Effective mass along ∇x from the ground state's density, in a hexagonal lattice with space group P6̄2c

In the infinite continuum, H = −∇² + (∇²√ρ)/√ρ has ground state √ρ, where

ρ = 1 + 0.35 C₁ + 0.25 C₂
C₁ = [sin x − sin y − sin(x − y)] sin z
C₂ = sin(2x − y) − sin(x − 2y) − sin(x + y)

The coordinates are the phases of the reciprocal basis vectors, in which ∇² = ∂x² + ∂x∂y + ∂y² + 0.5∂z². For small k along ∇x the lowest band is φ|k|². Bound φ = m/m*, which is also a mean-field condensate's superfluid fraction at this density.

Bounds are rounded outwards (lower ones down, upper ones up). Percentages come from the printed numbers.

For periodic u, the state √ρ exp(iκ(x + u)) has energy κ²J, where J = ⟨ρ|∇(x + u)|²⟩ is a mean over the cell. The best u is exact to order κ², so φ = min J. Subdividing the cell proves 0.09 ≤ ρ ≤ 1.91, so φ ≥ 0.09. By Cauchy–Schwarz, any conserved current also gives a lower bound. A uniform one gives φ ≥ 1/⟨1/ρ⟩ ≥ 0.74. At fixed x, ρ averages to 1, so no u(x) improves on φ ≤ 1.

Any u has a residual r = ∇·ρ∇(x + u), and correcting it would lower J by exactly ⟨r (−∇·ρ∇)⁻¹ r⟩. Replacing ρ there by its extremes puts the minimum between J − R/0.09 and J − R/1.91, where R = ⟨r (−∇²)⁻¹ r⟩. These 21 waves are needed, with −∇²f = tf:

wave | t | mean square
f₁ = cos x sin z | 1.5 | 1/4
f₂ = cos y sin z + cos(x − y) sin z | 1.5 | 1/2
f₃ = cos(2x − y) − cos(x + y) | 3 | 1
f₄ = sin x | 1 | 1/2
f₅ = sin y + sin(x − y) | 1 | 1
f₆ = sin y sin z − sin(x − y) sin z | 1.5 | 1/2
f₇ = sin(2x − y) + sin(x + y) | 3 | 1
f₈ = sin x cos 2z | 3 | 1/4
f₉ = sin y cos 2z + sin(x − y) cos 2z | 3 | 1/2
f₁₀ = sin 2x | 4 | 1/2
f₁₁ = sin 2y + sin(2x − 2y) | 4 | 1
f₁₂ = sin 2y sin z − sin(2x − 2y) sin z | 4.5 | 1/2
f₁₃ = sin(2x − y) cos 2z + sin(x + y) cos 2z | 5 | 1/2
f₁₄ = sin 2x cos 2z | 6 | 1/4
f₁₅ = sin 2y cos 2z + sin(2x − 2y) cos 2z | 6 | 1/2
f₁₆ = sin(3x − y) sin z − sin(2x + y) sin z | 7.5 | 1/2
f₁₇ = sin(3x − 2y) sin z − sin(x + 2y) sin z | 7.5 | 1/2
f₁₈ = sin(2x − 3y) sin z + sin(x − 3y) sin z | 7.5 | 1/2
f₁₉ = sin 3x | 9 | 1/2
f₂₀ = sin 3y + sin(3x − 3y) | 9 | 1
f₂₁ = sin(4x − 2y) + sin(2x + 2y) | 12 | 1

∇x·∇C₁ = f₁ − 0.5 f₂ and ∇x·∇C₂ = 1.5 f₃. So u = 0 has r = 0.35 f₁ − 0.175 f₂ + 0.375 f₃ and R = 0.35²×(1/4)/1.5 + 0.175²×(1/2)/1.5 + 0.375²×1/3 ≈ 0.07750, giving 0.138 ≤ φ ≤ 0.960, which gains nothing from below. Next vary u in f₁, f₂ and f₃.

−∇·(C₁∇f₁) = (1/8) f₅ − (3/8) f₇ − (3/8) f₉ + (1/2) f₁₀ + (5/8) f₁₃ − (3/4) f₁₄
−∇·(C₂∇f₁) = (3/4) f₁₂ + (3/2) f₁₆
−∇·(C₁∇f₂) = −(1/4) f₄ + (1/8) f₅ + (3/8) f₇ + (3/4) f₈ − (3/8) f₉ − (1/2) f₁₁ − (5/8) f₁₃ + (3/4) f₁₅
−∇·(C₂∇f₂) = −(3/4) f₁₂ + (3/2) f₁₇ − (3/2) f₁₈
−∇·(C₁∇f₃) = (3/4) f₆ − (3/2) f₁₂ + (9/4) f₁₆ − (9/4) f₁₇
−∇·(C₂∇f₃) = (3/4) f₇ − (9/2) f₁₉ − (9/4) f₂₀ + 3 f₂₁

With coefficients c₁, c₂ and c₃, J = 1 − 0.175 c₁ + 0.175 c₂ − 0.75 c₃ + 0.375 c₁² + 0.75 c₂² + 3 c₃². Near its minimum, u = 0.23 f₁ − 0.12 f₂ + 0.12 f₃ has J ≈ 0.9226 and
r = 0.005 f₁ + 0.005 f₂ + 0.015 f₃ − 0.0105 f₄ − 0.0048125 f₅ − 0.0315 f₆ + 0.0234375 f₇ + 0.0315 f₈ + 0.0144375 f₉ − 0.04025 f₁₀ − 0.021 f₁₁ − 0.002625 f₁₂ − 0.0765625 f₁₃ + 0.060375 f₁₄ + 0.0315 f₁₅ − 0.18075 f₁₆ + 0.1395 f₁₇ − 0.045 f₁₈ + 0.135 f₁₉ + 0.0675 f₂₀ − 0.09 f₂₁.
Then R ≈ 0.00774 (its largest parts being 28% from f₁₆, 17% from f₁₇ and 13% from f₁₉), so 0.836 ≤ φ ≤ 0.919. The best u has the symmetry of ∇x·∇ρ, and all such waves up to a cutoff give:

symmetrized waves in u | J ≤ | φ ≥ | φ ≤ | width/(1 − φ) | time
12 with t ≤ 3 | 0.922 | 0.838 | 0.918 | 90% | 1 ms
28 with t ≤ 5.5 | 0.921 | 0.845 | 0.918 | 82% | 9 ms
62 with t ≤ 9 | 0.914 | 0.893 | 0.914 | 24% | 1 ms
138 with t ≤ 17 | 0.9122 | 0.9060 | 0.9119 | 6.7% | 23 ms
311 with t ≤ 30 | 0.9115 | 0.9101 | 0.9115 | 1.6% | 79 ms
487 with t ≤ 40.5 | 0.91138 | 0.91093 | 0.91136 | 0.49% | 0.1 s

So 1.09726 ≤ m*/m ≤ 1.09778. The table's percentages take 1 − φ as 0.08864. Second order in ρ − 1 gives 1 − 0.07750, which is provably too high, by about 13% of 1 − φ. Along ∇z, φ lies in [0.9656, 0.9657], so that direction is lighter.

Changing the modulation gives:

ρ | second order | certified φ
1 + 0.175 C₁ + 0.125 C₂ | 0.9806 | [0.9800, 0.9801]
1 + 0.25 C₂ | 0.9531 | [0.9500, 0.9502]
1 + 0.35 C₁ | 0.9694 | [0.9666, 0.9667]